Ground-state bootstrap of coupled anharmonic modes

On the whole of ℝ², with ħ = 1, H = ½(p_x² + p_y²) + V and
  V = 0.5x² + 0.25y⁴ + 0.5xy² − 0.5y.
Bound the ground energy E₀ on both sides.

Bounds, including derived ones, are rounded outwards (lower ones down, upper ones up). Widths, growth factors and percentages come from the printed numbers, and keep two significant digits.

The partial derivatives of V are
  V_x = 0.5y² + x
  V_y = y³ + xy − 0.5
Stationarity, ⟨[H, O]⟩ = 0, gives
  O = xp_x: ⟨p_x²⟩ = 0.5⟨xy²⟩ + ⟨x²⟩
  O = yp_y: ⟨p_y²⟩ = ⟨y⁴⟩ + ⟨xy²⟩ − 0.5⟨y⟩
  O = p_x: 0.5⟨y²⟩ + ⟨x⟩ = 0
  O = p_y: ⟨y³⟩ + ⟨xy⟩ − 0.5 = 0
So E₀ = ⟨ε⟩, with ε = 0.75y⁴ + 1.25xy² + x² − 0.75y.

Every state has ⟨O†O⟩ ≥ 0, and the ground state also has ⟨O†[H, O]⟩ ≥ 0, as O cannot lower its energy. For O = ∂_x + W, with a polynomial W, these are ⟨P⟩ ≥ 0 and ⟨N⟩ ≥ 0, where
  P = xV_x + W² − W_x, N = ½V_xx − 2WV_x + 0.5|∇W|², and likewise in the other variables.

From below:
  O = ∂_x + 0.08 + 0.96x − 0.11y + 0.43y²: P₁ = 0.1849y⁴ + 1.3256xy² − 0.0946y³ + 1.9216x² − 0.2112xy + 0.0809y² + 0.1536x − 0.0176y − 0.9536
  O = ∂_y − 0.39 + 0.2x + 0.52y + 0.34y²: P₂ = 1.1156y⁴ + 1.136xy² + 0.3536y³ + 0.04x² + 0.208xy + 0.0052y² − 0.156x − 1.5856y − 0.3679
  ε − 0.5P₁ − 0.5P₂ = 0.09975y⁴ + 0.0192xy² − 0.1295y³ + 0.0192x² + 0.0016xy − 0.04305y² + 0.0012x + 0.0516y + 0.66075
This equals 0.627 + vᵀGv, where the positive pivots of G's Gaussian elimination show that it is a sum of squares:
  v = (y², x, y, 1), G = [0.09975, 0.0096, −0.06475, −0.047; 0.0096, 0.0192, 0.0008, 0.0006; −0.06475, 0.0008, 0.05095, 0.0258; −0.047, 0.0006, 0.0258, 0.03375], pivots ≈ 0.10, 0.018, 0.0062, 0.0030
Hence E₀ ≥ 0.627.

From above:
  O = ∂_x + 0.097 + 1.01x + 0.03y − 0.046xy + 0.441y² − 0.046y³: P₃ = 0.002116y⁶ + 0.004232xy⁴ − 0.040572y⁵ + 0.002116x²y² − 0.133492xy³ + 0.191721y⁴ − 0.09292x²y + 1.38806xy² + 0.017536y³ + 2.0201x² + 0.051676xy + 0.086454y² + 0.19594x + 0.05182y − 1.000591
  O = ∂_x + 0.997x + 0.095y − 0.003xy + 0.002y² − 0.003y³: N₄ = 0.003y⁵ + 0.009xy³ − 0.0019595y⁴ + 0.006x²y − 1.000973xy² − 0.095036y³ − 1.9939955x² − 0.190012xy − 0.0008425y² − 0.000285x − 0.002611y + 1.001517
  O = ∂_y − 0.883 − 0.044x − 0.248y + 0.556xy + 0.487y² + 0.556y³: P₅ = 0.309136y⁶ + 0.618272xy⁴ + 0.541544y⁵ + 0.309136x²y² + 0.492616xy³ + 0.961393y⁴ − 0.048928x²y + 0.681368xy² − 1.223448y³ + 0.001936x² − 0.960072xy − 2.466538y² − 0.478296x − 1.036032y + 1.027689
  O = ∂_y + 0.079x + 1.73y + 0.023xy − 0.016y² + 0.023y³: N₆ = −0.046y⁶ − 0.092xy⁴ + 0.032y⁵ − 0.046x²y² − 0.126xy³ − 3.4576195y⁴ − 0.158x²y − 3.458413xy² + 0.020792y³ + 0.0002645x² + 0.022264xy + 1.6041465y² + 0.61879x + 1.676457y + 1.4995705
  −ε − 0.2P₃ − 0.8N₄ − 0.001P₅ − 0.31N₆ − 0.04V_x − 0.27V_y = 0.013527664y⁶ + 0.027055328xy⁴ − 0.004747144y⁵ + 0.013527664x²y² + 0.058065784xy³ + 0.284124052y⁴ + 0.062812928x²y + 0.344593062xy² − 0.202700472y³ + 0.191092469x² − 0.134267368xy − 0.531435677y² − 0.270306604x + 0.223059162y − 0.931989944
This equals −1.26 + vᵀGv:
  v = (y³ + xy, y², x, y, 1), G = [0.013527664, −0.002373572, 0.031406464, −0.00475, 0.0179; −0.002373572, 0.293624052, 0.177046531, −0.119250236, −0.292; 0.031406464, 0.177046531, 0.191092469, −0.085033684, −0.135153302; −0.00475, −0.119250236, −0.085033684, 0.052564323, 0.111529581; 0.0179, −0.292, −0.135153302, 0.111529581, 0.328010056], pivots ≈ 0.014, 0.29, 0.0045, 0.0016, 0.017
Hence E₀ ≤ 1.26.

Give weight 1 to y and weight 2 to x and each momentum. Both conditions, for all O up to a total weight, and stationarity, for products of two such O, form a semidefinite program in the moments. Its least and greatest ⟨H⟩ bound E₀, and its duals are checked exactly. The width between the bounds is relative to the zero-point energy, E₀ − min V ≈ 1.12.

constraints | free moments | lower | upper | width | seconds
⟨V⟩ with position moments only | 8 | −0.3751 | none | — | 0.01
weight 2, without ⟨O†[H, O]⟩ ≥ 0 | 6 | 0.648 | none | — | 0.02
weight 2 (6 operators) | 7 | 0.648 | 1.087 | 0.39 | 0.04
weight 3 (10 operators) | 15 | 0.7389 | 0.755 | 0.014 | 0.05
weight 4 (20 operators) | 24 | 0.7421226 | 0.742146 | 2.1×10⁻⁵ | 0.1
weight 5 (30 operators) | 42 | 0.74212850 | 0.74212881 | 2.8×10⁻⁷ | 0.5

Trial states give E₀ ≤ 0.772 (Hartree product) and E₀ ≤ 0.74212867 (44 oscillator states a variable). The bootstrap's upper bound passes the first at weight 3.

With constraints left out at weight 4, each bound's distance from the opposite end of the best interval, [0.74212850, 0.74212867], grows by the factor in brackets:

restriction | lower | upper
momenta appear in no product | 0.7359 (×1000) | 1.053 (×18000)
⟨O†O⟩ only without momenta | 0.649 (×15000) | 0.7479 (×330)
⟨O†O⟩ only to weight 3 | 0.74173 (×66) | 0.74284 (×41)
no O of weight 4 acts on x | 0.74200 (×21) | 0.7440 (×110)
no O of weight 4 acts on y | 0.7394 (×450) | 0.754 (×680)

The same constraints bound other means. The further columns are uncertified.

mean of | certified at weight 4 | a loose optimum at weight 2, without ⟨O†[H, O]⟩ ≥ 0 | Hartree product state
x | [−0.36646, −0.36638] | −0.40 | −0.33
y | [0.52073, 0.52086] | 0.37 | 0.48
x² | [0.68291, 0.68294] | 0.70 | 0.61
y² | [0.73276, 0.73292] | 0.80 | 0.67
xy | [−0.28550, −0.28547] | −0.29 | −0.16
x⁴ | [1.38789, 1.38798] | not fixed | 1.10
p_x² | [0.47975, 0.47977] | 0.49 | 0.50

The variance of y is at least 0.461, so the dipole sum rule makes its polarizability at least 4 × 0.461² ≥ 0.850. A Gaussian with variances 0.5 and 0.41, centred at (−0.3, 0.45), gives E₀ ≤ 0.7939, above the best upper bound by 4.6% of the zero-point energy. The harmonic approximation min V + ½Σω, with min V ≈ −0.375 and ω ≈ 0.71, 1.73, gives 0.845, which is provably too high.